Barta and Temple with polynomials for a linear-plus-quadratic potential in a disc

(a) A particle in the unit disc, with ψ = 0 on the boundary, has H = −∇² + V with V = 4r − 4r² (ħ²/2m = 1). E₀ is its lowest energy with angular momentum ℓ = 1. Enclose E₀.
(b) As in (a), with V = 4r − 30r².

Bounds are rounded outwards (lower ones down, upper ones up), the second level without V is rounded down, and energy variances are rounded up. Gaps and percentages come from the rounded numbers as printed.

(a) Writing ψ = re^(iθ)f(r) makes f a radial function in 4 dimensions, with ∇²f = f″ + 3f′/r and weight r³.

If f > 0 inside, Barta's inequality gives E₀ ≥ inf U, where U = Hf/f.

For f = (1 − r)(1 − r/2) = 1 − 3r/2 + r²/2, Hf = 9/(2r) − 4 + 4r − 10r² + 8r³ − 2r⁴, and
  r(2 − r)(1 − r)(U − 53/4) = 9 − 69r/2 + 191r²/4 − 133r³/4 + 16r⁴ − 4r⁵ = (r − 2/3)²[(1 − r)[4(r − 5/6)² + 281/36] + 383/48] + (625/432)(r − 18/25)² ≥ 0
so E₀ ≥ 53/4 = 13.25.

For f = (1 − r)(1 + 4r/5 − r²) = 1 − r/5 − 9r²/5 + r³, Hf = 3/(5r) + 72/5 − 11r − 24r²/5 − 32r³/5 + 56r⁴/5 − 4r⁵, and
  r(5 + 4r − 5r²)(U − 15) = 3 − 40r² + 71r³ − 36r⁴ + 20r⁵ = (r − 1/2)²[20r(r − 2/5)² + 47/4 + 234r/5] + (9/4)(r − 1/6)² ≥ 0
so E₀ ≥ 15.

Without V the second level of this sector is j² > 49, with j the second zero of the Bessel function of order 1. As
  V = 4r − 4r² = 4r(1 − r) ≥ 0
H's second level is E₁ ≥ 49 = ρ. If E₁ ≥ ρ, then (H − E₀)(H − ρ) ≥ 0, so a state of mean energy η < ρ and variance σ² gives Temple's bounds η − σ²/(ρ − η) ≤ E₀ ≤ η.

For f = 1 − r/4 − 7r²/4 + r³, (H − 16)f = 3/(4r) − 2 − 7r + 23r² − 22r³ + 11r⁴ − 4r⁵. Averaging over the normalized measure, ⟨rⁿ⟩ = 4/(n + 4). Then
  ‖f‖² = ⟨1 − r/2 − 55r²/16 + 23r³/8 + 41r⁴/16 − 7r⁵/2 + r⁶⟩ = 1 − 2/5 − 55/24 + 23/14 + 41/32 − 14/9 + 2/5 = 155/2016
  (f, (H − 16)f) = ⟨3/(4r) − 35/16 − 125r/16 + 29r² − 35r³/2 − 123r⁴/4 + 219r⁵/4 − 161r⁶/4 + 18r⁷ − 4r⁸⟩ = 1 − 35/16 − 25/4 + 58/3 − 10 − 123/8 + 73/3 − 161/10 + 72/11 − 4/3 = −89/2640
  ‖(H − 16)f‖² = ⟨9/(16r²) − 3/r − 13/2 + 125r/2 − 76r² − 435r³/2 + 787r⁴ − 1150r⁵ + 1046r⁶ − 668r⁷ + 297r⁸ − 88r⁹ + 16r¹⁰⟩ = 9/8 − 4 − 13/2 + 50 − 152/3 − 870/7 + 787/2 − 4600/9 + 2092/5 − 2672/11 + 99 − 352/13 + 32/7 = 16909/360360
so η = 16 + (−89/2640)/(155/2016) = 132662/8525 and σ² = (16909/360360)/(155/2016) − (3738/8525)² < 0.419. Thus E₀ ≥ 132662/8525 − 0.419/(49 − 132662/8525) > 15.5489.

So 15.5489 ≤ E₀ ≤ 15.5616, a gap of 0.086% of the kinetic energy (14.7). Numerically (uncertified) E₀ ≈ 15.55820. On the same scale the lower bounds 13.2500, 15.0000 and 15.5489 miss it by 16%, 3.8% and 0.063%, and the upper by 0.023%.

(b) For f = (1 − r)(1 + r) = 1 − r², Hf = 8 + 4r − 30r² − 4r³ + 30r⁴, and
  (1 − r)(1 + r)(U − 11/3) = 13/3 + 4r − 79r²/3 − 4r³ + 30r⁴ = (r − 2/3)²(3 + 36r + 30r²) + (16/3)(r − 3/4)² ≥ 0
so E₀ ≥ 11/3 > 3.66.

As
  V + 26 = 26 + 4r − 30r² = (1 − r)(26 + 30r) ≥ 0
H's second level is E₁ ≥ 49 − 26 = 23 = ρ.

For f = 1 − 2r² + r³, (H − 7)f = 9 − 11r − 16r² − 15r³ + 64r⁴ − 30r⁵. Averaging over the normalized measure, ⟨rⁿ⟩ = 4/(n + 4). Then
  ‖f‖² = ⟨1 − 4r² + 2r³ + 4r⁴ − 4r⁵ + r⁶⟩ = 1 − 8/3 + 8/7 + 2 − 16/9 + 2/5 = 31/315
  (f, (H − 7)f) = ⟨9 − 11r − 34r² + 16r³ + 85r⁴ − 16r⁵ − 143r⁶ + 124r⁷ − 30r⁸⟩ = 9 − 44/5 − 68/3 + 64/7 + 85/2 − 64/9 − 286/5 + 496/11 − 10 = −61/1386
  ‖(H − 7)f‖² = ⟨81 − 198r − 167r² + 82r³ + 1738r⁴ − 1468r⁵ − 1163r⁶ − 960r⁷ + 4996r⁸ − 3840r⁹ + 900r¹⁰⟩ = 81 − 792/5 − 334/3 + 328/7 + 869 − 5872/9 − 2326/5 − 3840/11 + 4996/3 − 15360/13 + 1800/7 = 8534/6435
so η = 7 + (−61/1386)/(31/315) = 4469/682 and σ² = (8534/6435)/(31/315) − (305/682)² < 13.3. Thus E₀ ≥ 4469/682 − 13.3/(23 − 4469/682) > 5.74.

So 5.74 ≤ E₀ ≤ 6.56, a gap of 5.3% of the kinetic energy (15.4). Numerically (uncertified) E₀ ≈ 6.209. On the same scale the lower bounds 3.66 and 5.74 miss it by 17% and 3.0%, and the upper by 2.3%.